The lowest band of a two-dimensional electron in a reversing magnetic field

H = −∂²/∂x² + (−i∂/∂y − A(x))² + V(x) acts in the continuum plane. The field B = A′ is −1 for x < 0, 0 for 0 < x < 1 and 1 for x > 1, and A(0) = 0. V is 0.5 for 0 < x < 1, and otherwise 0. Enclose E, the bottom of the spectrum.

Bounds are rounded outwards (lower ones down, upper ones up), and the least values of G and the parabolas' minima are rounded down. Gaps come from the printed numbers.

Here A = −x, 0 and x − 1 in turn. For ψ = e^(iky)f(x), the potential for f is (A − k)² + V, with lowest level E(k). The commutator of the two velocities gives H ≥ B + V ≥ −1. Dropping the field altogether gives 0.

From above, take f = 35 + 4x − 4x² on −2.5 < x < 3.5, and 0 elsewhere.
x | ∫f² | ∫f′² | ∫Af² | ∫A²f²
−2.5 to 0 | 2875/2 | 1720/3 | 25625/24 | 199375/168
0 to 1 | 6361/5 | 16/3 | 0 | 0
1 to 3.5 | 2875/2 | 1720/3 | 25625/24 | 199375/168
The best k is ⟨A⟩ ≈ 0.5149, with energy 0.2778 + 0.5723 − 0.2651 + 0.1534 (the last from V), so E ≤ 0.739.

At k = 0.5, for any continuous F, expanding ∫(f′ + Ff)² ≥ 0 bounds E(k) by the least of G = F′ − F² + (A − 0.5)² + V.
x | F | G | least
below −1.5 | 0.23 + 0.9x | 1.0971 + 0.586x + 0.19x² | 0.645
−1.5 to −1.25 | 0.2 + 0.88x | 1.09 + 0.648x + 0.2256x² | 0.624
−1.25 to −1 | 0.2 + 0.88x | 1.09 + 0.648x + 0.2256x² | 0.632
−1 to −0.75 | 0.16 + 0.84x | 1.0644 + 0.7312x + 0.2944x² | 0.627
−0.75 to −0.5 | 0.13 + 0.8x | 1.0331 + 0.792x + 0.36x² | 0.641
−0.5 to −0.25 | 0.09 + 0.72x | 0.9619 + 0.8704x + 0.4816x² | 0.647
−0.25 to 0 | 0.05 + 0.56x | 0.8075 + 0.944x + 0.6864x² | 0.614
0 to 0.25 | 0.05 − 0.12x | 0.6275 + 0.012x − 0.0144x² | 0.627
0.25 to 0.5 | 0.05 − 0.12x | 0.6275 + 0.012x − 0.0144x² | 0.629
0.5 to 0.75 | 0.05 − 0.12x | 0.6275 + 0.012x − 0.0144x² | 0.628
0.75 to 1 | 0.05 − 0.12x | 0.6275 + 0.012x − 0.0144x² | 0.625
1 to 1.25 | −0.63 + 0.56x | 2.4131 − 2.2944x + 0.6864x² | 0.617
1.25 to 1.5 | −0.78 + 0.68x | 2.3216 − 1.9392x + 0.5376x² | 0.622
1.5 to 1.75 | −0.9 + 0.76x | 2.2 − 1.632x + 0.4224x² | 0.637
1.75 to 2 | −0.9 + 0.76x | 2.2 − 1.632x + 0.4224x² | 0.623
2 to 2.25 | −0.9 + 0.76x | 2.2 − 1.632x + 0.4224x² | 0.625
2.25 to 2.5 | −0.81 + 0.72x | 2.3139 − 1.8336x + 0.4816x² | 0.626
above 2.5 | −1.51 + x | 0.9699 + 0.02x | 1.019
So E(0.5) ≥ 0.614, against an uncertified estimate of 0.671.

Outside −2.5 ≤ k ≤ 2.5, |A − k| ≥ 2.5 for 0 ≤ x ≤ 1. Any zero of A − k then has 2.5 magnetic lengths of uniform field on each side. Cut out with Neumann ends, that oscillator starts above 0.98|B|, and the potential is higher everywhere else, so E(k) ≥ 0.98. In between, E(k) − k² is a minimum of functions linear in k, so it's concave and lies above its chords. Fine step potentials bound E(k) at each node:
k | E(k) ≥ | parabola below E back to the last node (rounded) | its minimum
−2.5 | 7.986 | – | –
0.3 | 0.685 | k² − 0.4075k + 0.7173 | 0.675 at 0.20
0.46 | 0.669 | k² − 0.8600k + 0.8530 | 0.668 at 0.43
0.6 | 0.680 | k² − 0.9814k + 0.9089 | 0.668 at 0.49
1 | 0.791 | k² − 1.3225k + 1.1135 | 0.676 at 0.66
1.7 | 0.971 | k² − 2.4429k + 2.2339 | 0.741 at 1.22
2.5 | 0.999 | k² − 4.1650k + 5.1615 | 0.824 at 2.08
The weakest stretch, 0.46 to 0.6, gives E ≥ 0.668.

Finite elements at k = 0.461 give E ≤ 0.669809. Adding nodes where the bound is weakest, with each E(k) bounded to five places:
nodes | weakest k | lower | gap/max abs(B) | seconds
2 | 0.70 | −2.3 | 3.0 | 0.9
4 | 1.68 | 0.32 | 0.35 | 1
7 | 0.49 | 0.6686 | 0.0012 | 2
10 | 0.45 | 0.669735 | 7.4e-5 | 3
With 10 nodes, the parabolas stay above the unrounded upper bound outside [0.43, 0.49], so any minimizing k lies there.

At k = 0.461, ⟨x⟩ ≈ 0.50, ⟨(A − k)²⟩ ≈ 0.260 and E″ ≈ 1.1, and the regions hold 0.34455, 0.31090 and 0.34455 of the state (uncertified). The band dips at least 0.330 below the bulk Landau level 1.